Is there a complete gap above band 2 of a rectangular lattice with plane group p2gg?

An atom in the infinite continuum has H = −∇² + V with

V = −5 cos x cos y + 3 sin 2x sin y.

The coordinates are the phases bᵢ·r of the cell's reciprocal basis, so ∇² = ∂x² + 0.5∂y², with energies in units of ħ²b₁²/2m. Reciprocal vectors G = (h, j) have integer entries, and |G|² = h² + 0.5j². Bound Δ = min E₃(k) − max E₂(k), over the whole Brillouin zone of the primitive cell.

Bounds are rounded outwards (lower ones down, upper ones up), and squared distances are rounded up. Percentages and bounds on Δ come from the printed numbers, unless marked “before rounding” or “by slope”.

Term by term V ≥ −(5×1 + 3×1) = −8, and subdividing the cell proves V ≥ v = −5.09. Treated as separate oscillators (uncertified), the wells give no gap above band 2, to the digits shown.

well at (in units of π) | per primitive cell | V | curvatures κ | quanta √(2κ) | lowest level
(0.87, 0.86) | 4 | −5.08 | 0.993, 9.38 | 1.41, 4.33 | −2.21

Symmetry and time reversal leave 1/4 of the zone, a quadrilateral with corners Γ = (0, 0), Y = (0, 1/2), X = (1/2, 0) and S = (1/2, 1/2), where |k|² ≤ 3/8. Plane waves up to a cutoff give upper bounds. On the rest H(k) ≥ d(G) = (|G| − |k|max)² − 5.09. If every d exceeds −1.3, subtracting Σ V|G⟩⟨G|V/(d + 1.3) over them (Schur) gives a lower matrix, whose levels below −1.3 are lower bounds at every k. Where a coarse search puts the edges, the two matrices give:

G² up to | waves | least d | E₂ at Γ | E₃ at Γ
2 | 11 | (√3 − 0.612)² − 5.09 ≈ −3.8 | ≤ −1.91, no lower bound | ≤ −0.49, no lower bound
5.5 | 27 | (√6 − 0.612)² − 5.09 ≈ −1.7 | ≤ −2.50, no lower bound | ≤ −1.26, no lower bound
11 | 51 | (√12 − 0.612)² − 5.09 ≈ 3.0 | [−2.679, −2.648] | [−1.458, −1.387]
22 | 101 | (√24 − 0.612)² − 5.09 ≈ 13.3 | [−2.66026, −2.65971] | [−1.4162, −1.4148]
40.5 | 183 | (√41 − 0.612)² − 5.09 ≈ 28.4 | [−2.66003, −2.66002] | [−1.41565, −1.41564]

With 183 waves, the symmetry points and corners show that Δ ≤ −1.41 + 2.67 = 1.26:

k | levels for V = 0 | lower bands, roughly | E₂ | E₃
Γ | 0, 1/2 (×2) | −2.7 | [−2.67, −2.66] | [−1.42, −1.41]
Y | 1/8 (×2), 9/8 (×6) | −2.7 | [−2.68, −2.67] | [−1.39, −1.38]
X | 1/4 (×2), 3/4 (×4) | −2.7 | [−2.68, −2.67] | [−1.39, −1.38]
S | 3/8 (×4) | −2.7 | [−2.68, −2.67] | [−1.39, −1.38]

In between, use that H(k) − |k|² is affine in k. Cut the domain into six cells and freeze the two lowest states of each centre. Their top Ritz value is at least E₂ and convex in k, so the corners prove E₂ ≤ −2.61:

corners | top Ritz value there
Γ, Y, (1/4, 1/4) | −2.61, −2.63, −2.63
Γ, (1/4, 0), (1/4, 1/4) | −2.62, −2.65, −2.64
(1/4, 0), X, (1/4, 1/4) | −2.65, −2.63, −2.64
(1/4, 1/4), Y, (1/4, 1/2) | −2.64, −2.63, −2.66
(1/4, 1/4), (1/4, 1/2), S | −2.64, −2.66, −2.63
(1/4, 1/4), X, S | −2.63, −2.63, −2.63

For E₃, cut the domain afresh, and in each cell add to the lower matrix a large multiple of the projector on the centre's two lowest states. That has rank two, so the least eigenvalue μ is still at most E₃. For any point c, μ − |k − c|² is concave in k, so its least value at the corners bounds the whole cell. With rounded entries this gives E₃ ≥ −1.48:

corners | μ there | c | squared distance to c | least difference
Γ, Y, (1/4, 1/4) | −1.45, −1.43, −1.41 | (0, 0.21) | 0.03, 0.05, 0.07 | −1.48
Γ, (1/4, 0), (1/4, 1/4) | −1.43, −1.42, −1.42 | (0.11, 0.11) | 0.02, 0.03, 0.03 | −1.45
(1/4, 0), X, (1/4, 1/4) | −1.42, −1.41, −1.42 | (0.36, 0.12) | 0.02, 0.03, 0.03 | −1.45
(1/4, 1/4), Y, (1/4, 1/2) | −1.42, −1.41, −1.40 | (0.14, 0.36) | 0.02, 0.03, 0.03 | −1.44
(1/4, 1/4), (1/4, 1/2), S | −1.42, −1.40, −1.41 | (0.36, 0.36) | 0.02, 0.03, 0.03 | −1.44
(1/4, 1/4), X, S | −1.41, −1.43, −1.43 | (0.48, 0.25) | 0.06, 0.04, 0.04 | −1.47

Conversely, E₂ ≥ −2.66003 at Γ and E₃ ≤ −1.41564 there too, so Δ ≤ 1.24439. The slack is the distance to that, as a share of its size. Now bisect the worst cell repeatedly, each half keeping its parent's bound if that is better. Here the corner values and distances aren't rounded. For comparison, the last column uses only that √(E + 5.09) has slope at most 1 in k, with at least as many cells.

cells | max E₂ ≤ | min E₃ ≥ | Δ ≥ | slack | time | Δ ≥, by slope
2 + 2 | −2.53 | −1.56 | 0.97 | 22% | 45 ms | −1.20
6 + 6 | −2.618 | −1.467 | 1.151 | 7.5% | 0.2 s | −0.11
24 + 24 | −2.652 | −1.419 | 1.233 | 0.92% | 0.9 s | 0.56
100 + 100 | −2.65978 | −1.41565 | 1.24413 | 0.021% | 3.5 s | 0.91

So 1.24413 ≤ Δ ≤ 1.24439, and the gap is complete. Before rounding, the cutoff's uncertainty in the two levels behind the upper bound makes up 1.1% of this interval. Discarding the cells whose bounds rule them out puts the minimum within 0.0096 of Γ, up to symmetry.

The same proof at other depths gives:

V scaled by | max E₂ | min E₃ | Δ
0.25 | [−0.01, 0.00] | [0.36, 0.37] | [0.36, 0.38]
0.5 | [−0.82, −0.81] | [−0.04, −0.03] | [0.77, 0.79]
0.75 | [−1.72, −1.70] | [−0.66, −0.65] | [1.04, 1.07]
1 | [−2.66003, −2.65978] | [−1.41565, −1.41564] | [1.24413, 1.24439]